Rydberg blockade on a 20-site patch of the honeycomb lattice, at detuning Δ = −1

20 atoms sit on a triangular grid of spacing 1 (dots are empty):
 .   .   .   .   .   1
   2   3   .   4   5
 .   .   6   7   .   8
   9  10   .  11  12
13   .  14  15   .   .
  16  17   .  18  19
20   .   .   .   .   .
A radius of 1.3 blockades 22 pairs: 1–5, 2–3, 3–6, 4–5, 4–7, 5–8, 6–7, 6–10, 7–11, 8–12, 9–10, 9–13, 10–14, 11–12, 11–15, 13–16, 14–15, 14–17, 15–18, 16–17, 16–20, 18–19. No such pair may be doubly excited. In units of half the Rabi frequency, H = −Σ σˣᵢ − Δk on the allowed configurations, where k counts excited atoms and Δ = −1. Bound the lowest energy E₀.

Bounds, including those on Hψ/ψ, ⟨k⟩ and the cliques' levels, are rounded outwards (lower ones down, upper ones up). Widths come from the printed bounds.

Keeping the blockade only inside the cliques {1,5}, {2,3}, {4,7}, {6,10}, {8,12}, {9,13}, {11,15}, {14,17}, {16,20}, {18,19} enlarges the space, which can only lower the energy. Each clique is then a superatom whose drive grows as √size, with lowest level −(−1 + √(1 + 4×2))/2 = −1, so E₀ ≥ −10×1 = −10.

Off-diagonal elements are ≤ 0, so E₀ ≥ min Hψ/ψ for any ψ > 0 (Barta). The N(k) configurations with k excitations leave at most F(k) atoms free to be excited. Take ψ = 0.5ᵏ. Then Hψ/ψ (last column) is lowest for an excited set that leaves the most free:
k | N | such a set | its free atoms | F | −k/0.5 + k − 0.5F ≥
0 | 1 | {} | {1…20} | 20 | −10
1 | 20 | {1} | {2,3,4,6…20} | 18 | −10
2 | 168 | {1,2} | {4,6…20} | 16 | −10
3 | 776 | {1,2,4} | {6,8…20} | 14 | −10
4 | 2168 | {1,2,4,6} | {8,9,11…20} | 12 | −10
5 | 3800 | {1,2,4,6,8} | {9,11,13…20} | 10 | −10
6 | 4203 | {1,2,4,6,8,9} | {11,14…20} | 8 | −10
7 | 2886 | {1,2,4,6,8,9,11} | {14,16…20} | 6 | −10
8 | 1185 | {1,2,4,6,8,9,11,14} | {16,18,19,20} | 4 | −10
9 | 270 | {1,2,4,6,8,9,11,14,16} | {18,19} | 2 | −10
10 | 28 | {1,2,4,6,8,9,11,14,16,18} | {} | 0 | −10
So this ψ gives E₀ ≥ −10.00. From above, ψ = 0.45ᵏ weights the rows by N×0.2025ᵏ, mostly k = 0 (4.2%), k = 1 (17.1%), k = 2 (29.1%), k = 3 (27.2%), k = 4 (15.4%), k = 5 (5.5%) and k = 6 (1.2%). The unrounded weights give ⟨k⟩ ≥ 2.547, so E₀ ≤ −(−1 + 2/0.45)⟨k⟩ ≤ −8.77.

Now let ψ be any function of k. Barta gives E₀ ≥ −10 if every ratio r(k) = ψ(k+1)/ψ(k) has F(k)r(k) ≤ 10 + k − k/r(k−1). Rounding each down:
  r(0) = 10/20 → 0.5
  r(1) = (10 + 1 − 1/0.5)/18 → 0.5
  r(2) = (10 + 2 − 2/0.5)/16 → 0.5
  r(3) = (10 + 3 − 3/0.5)/14 → 0.5
  r(4) = (10 + 4 − 4/0.5)/12 → 0.5
  r(5) = (10 + 5 − 5/0.5)/10 → 0.5
  r(6) = (10 + 6 − 6/0.5)/8 → 0.5
  r(7) = (10 + 7 − 7/0.5)/6 → 0.5
  r(8) = (10 + 8 − 8/0.5)/4 → 0.5
  r(9) = (10 + 9 − 9/0.5)/2 → 0.5
and finally 10 + 10 − 10/0.5 ≈ 0 ≥ 0. This is a tridiagonal eigenproblem with squared off-diagonals (k+1)F(k) = 20, 36, 48, 56, 60, 60, 56, 48, 36, 20. Rayleigh's upper bound replaces F(k) by its mean (k+1)N(k+1)/N(k), giving 20, 2²×168/20 ≈ 33.6, 3²×776/168 ≈ 41.6, 4²×2168/776 ≈ 44.7, 5²×3800/2168 ≈ 43.8, 6²×4203/3800 ≈ 39.8, 7²×2886/4203 ≈ 33.6, 8²×1185/2886 ≈ 26.3, 9²×270/1185 ≈ 18.5, 10²×28/270 ≈ 10.4.

Barta's and Rayleigh's bounds, each optimized separately, with parameters counted after symmetry and widths relative to the 8.866 that driving provably gains:
  ψ(k), from the two tridiagonal eigenvalues (10 parameters): [−10.0000, −8.7786], 14%
  a factor per excited atom (10 parameters): [−10.0000, −8.8536], 13%
  × a function of k (19 parameters, 0.2 s): [−9.6077, −8.8549], 8.5%
  × a factor per free atom (27 parameters, 1 s): [−8.9561, −8.8655], 1.0%
  × pair factors at distance 2 in the blockade graph (39 parameters, 3 s): [−8.9144, −8.8656], 0.55%
  eigenvector (all 15,505 configurations): [−8.8661, −8.8660]

Eigenvectors also give E₀ ≥ −8.2266 at Δ = −1.25 and −9.585 at −0.75. By concavity in Δ, the ground state's ⟨k⟩ lies between 4(8.866 − 8.2266) = 2.5576 and 4(9.585 − 8.866) = 2.876.